A donor in a flat parabolic wire

The confinement has ω_x = 0.25. In effective atomic units and without spin, H = ½p² + 0.03125x² − 1/r. Enclose E, the lowest level with odd parity under x → −x and odd parity under y → −y, in the 2D continuum.

Bounds, including intermediate ones, are rounded outwards (lower ones down, upper ones up). Gaps and percentages come from the printed numbers.

Expanded, H = H₀ − 1/r with H₀ = ½p² + 0.03125x². Its normal modes have Ω = 0.25 along x, with one quantum of 0.25 for the odd parity, and motion along y is free. So its spectrum in the sector starts at E₀ = 0.375.

Dropping the harmonic terms leaves the Coulomb level n = 5/2, so E ≥ −2/25. Giving 0.265p² to the attraction puts its level n = 5/2 at −0.08/0.53. Then H₀ − 0.265p² starts at 0.375·√0.47 ≥ 0.2570. Together, E ≥ 0.1060. From above, the trial function r² e^(−λr) with n, abs(m) = 5/2, 2 has ⟨H⟩ = 0.5λ² − 0.4λ + (21/128)/λ², and λ = 0.88 gives E ≤ 0.2471.

To prove E ≥ ε, show that H − ε has no negative eigenvalue. For a share t of the kinetic energy, write H − ε = [t(p² + λ²)/2 − 1/r] + W. The bracket is diagonal in the Sturmians, which are Coulomb functions with the common exponent λ and ⟨1/r⟩ = 1. Its entries are tλn − 1, with n = radial nodes + |m| + ½, so only the first few are negative. If W ≥ 0, then W ≥ WP(PWP)⁻¹PW for any projector P (Aronszajn), and with P on a few Sturmians that leaves a finite matrix. For one function φ, with w = ⟨s, Wφ⟩ on each Sturmian s, the determinant changes sign, so that one negative eigenvalue is lifted, if ⟨φ, Wφ⟩ + Σw²/(tλn − 1) < 0. Sturmians left out of a table have w = 0.

Take t = 0.33, λ = 1 and ε = 0.141. Then H₀ − 0.165p² starts at 0.375·√0.67 ≥ 0.30695. That is at least ε + tλ²/2 = 0.306, so W ≥ 0. For the single Sturmian φ with n, abs(m) = 5/2, 2,
  Wφ = [1.675/r − 0.641 + 0.03125x²]φ.
The table has each operator's element between s and φ at λ = 1. By scaling, w is their sum with the weights −0.641 and 0.03125, plus 1.675 for s = φ.
s (n, abs(m)) | overlap | x² | w | tλn − 1 | w²/(tλn − 1)
5/2, 2 | 5/2 | 105/8 | 0.4827 | −0.175 | −1.331
7/2, 2 | −√5/2 | −63√5/8 | 0.1664 | 0.155 | 0.1786
9/2, 2 | 0 | 21√15/8 | 0.3177 | 0.485 | 0.2081
9/2, 4 | 0 | 9√105/8 | 0.3602 | 0.485 | 0.2675
11/2, 2 | 0 | −3√35/8 | −0.06933 | 0.815 | 0.005898
11/2, 4 | 0 | −3√105/8 | −0.1201 | 0.815 | 0.01770
The last column and ⟨φ, Wφ⟩ = 0.4827 add up to −0.17 < 0. That lifts the bracket's only negative entry, so E ≥ 0.141.

A mixture φ = Σ c·s does better, at t = 0.29, λ = 1 and ε = 0.167. Then H₀ − 0.145p² starts at 0.375·√0.71 ≥ 0.31598. That covers ε + tλ²/2 = 0.312. With ⟨X⟩ for ⟨s, Xφ⟩ at λ = 1,
  w = ⟨s, Wφ⟩ = 0.71·n·c − 0.667⟨1⟩ + 0.03125⟨x²⟩.
s (n, abs(m)) | c | ⟨1⟩ | ⟨x²⟩ | w | tλn − 1 | w²/(tλn − 1)
5/2, 2 | 15 | 40.854 | 216.48 | 6.140 | −0.275 | −137.1
7/2, 2 | −3 | −25.5385 | −296.444 | 0.3153 | 0.015 | 6.628
9/2, 2 | −1 | 0.69615 | 140.63 | 0.7354 | 0.305 | 1.773
9/2, 4 | −2 | −9.000 | 96.73 | 2.636 | 0.305 | 22.78
11/2, 2 | 0 | 2.291 | 30.15 | −0.5859 | 0.595 | 0.58
11/2, 4 | 0 | 3.000 | 48.31 | −0.4913 | 0.595 | 0.41
13/2, 2 | 0 | 0 | −50.41 | −1.575 | 0.885 | 2.803
13/2, 4 | 0 | 0 | −78.88 | −2.465 | 0.885 | 6.866
13/2, 6 | 0 | 0 | −88.56 | −2.768 | 0.885 | 8.657
15/2, 2 | 0 | 0 | 12.92 | 0.4038 | 1.175 | 0.14
15/2, 4 | 0 | 0 | 22.38 | 0.6994 | 1.175 | 0.42
15/2, 6 | 0 | 0 | 24.56 | 0.7675 | 1.175 | 0.50
Here Σ cw = 85.15 and the last column sums to −85.54. Their total is negative, so E ≥ 0.167.

Now P takes all Sturmians with n ≤ N. The upper bound is Rayleigh–Ritz's in the same shells, with its own λ, and both are checked in interval arithmetic.
N | functions | λ | t | lower | upper | gap/binding | seconds, given λ
5/2 | 1 | 0.95 | 0.35 | 0.144 | 0.248 | 0.54 | 0.01
7/2 | 2 | 1.3 | 0.22 | 0.145 | 0.230 | 0.44 | 0.01
9/2 | 4 | 1 | 0.29 | 0.169 | 0.196 | 0.14 | 0.01
13/2 | 9 | 1.2 | 0.21 | 0.1785 | 0.1861 | 0.040 | 0.01
17/2 | 16 | 1.2 | 0.209 | 0.18235 | 0.18387 | 0.0079 | 0.02
23/2 | 30 | 1.2 | 0.208 | 0.18313 | 0.18342 | 0.0015 | 0.02
31/2 | 56 | 1.2 | 0.208 | 0.183288 | 0.1833096 | 1.1e-4 | 0.02
43/2 | 110 | 1.5 | 0.145 | 0.18330270 | 0.18330317 | 2.5e-6 | 0.05
59/2 | 210 | 1.5 | 0.14 | 0.1833030490 | 0.1833030533 | 2.2e-8 | 0.07
The binding energy obeys 0.1916969467 ≤ E₀ − E ≤ 0.1916969510, and relative gaps use its lower end. The earlier lower bounds fall short of the best upper one by 137% (free atom), 40% (shared kinetic energy), 22% (one-function projection) and 8.5% (mixture).

Keeping only the lowest angular momenta, at N = 31/2 and the same λ, with t searched afresh:
max abs(m) | its weight in ψ at N = 59/2 (uncertified) | lower | upper
2 | 0.8570 | 0.154 | 0.226
4 | 0.1216 | 0.1758 | 0.1917
6 | 0.0179 | 0.1814 | 0.1853
8 | 0.0029 | 0.18282 | 0.18376
10 | 5.0e-4 | 0.18317 | 0.18342

The best Ritz function's moments (uncertified), with the first trial's in brackets, are ⟨1/r⟩ ≈ 0.286 (0.352), ⟨x²⟩ ≈ 5.22 (6.78) and ⟨y²⟩ ≈ 14.1 (6.78).

Other levels, bounded the same way:
sector | level | lower | upper | level − E ≥ | ≤
even in x, even in y | 1 | −1.99420 | −1.99419 | −2.17751 | −2.17749
odd in x, even in y | 1 | −0.07041 | −0.07040 | −0.25372 | −0.25370
even in x, odd in y | 1 | −0.16685 | −0.16684 | −0.35016 | −0.35014

Varying a factor on the confining frequencies:
factor | E₀ | binding at least | at most
0.3 | 0.1125 | 0.14049 | 0.14050
0.7 | 0.2625 | 0.17491 | 0.17492
1 | 0.375 | 0.19169 | 0.19170
1.4 | 0.525 | 0.20860 | 0.20862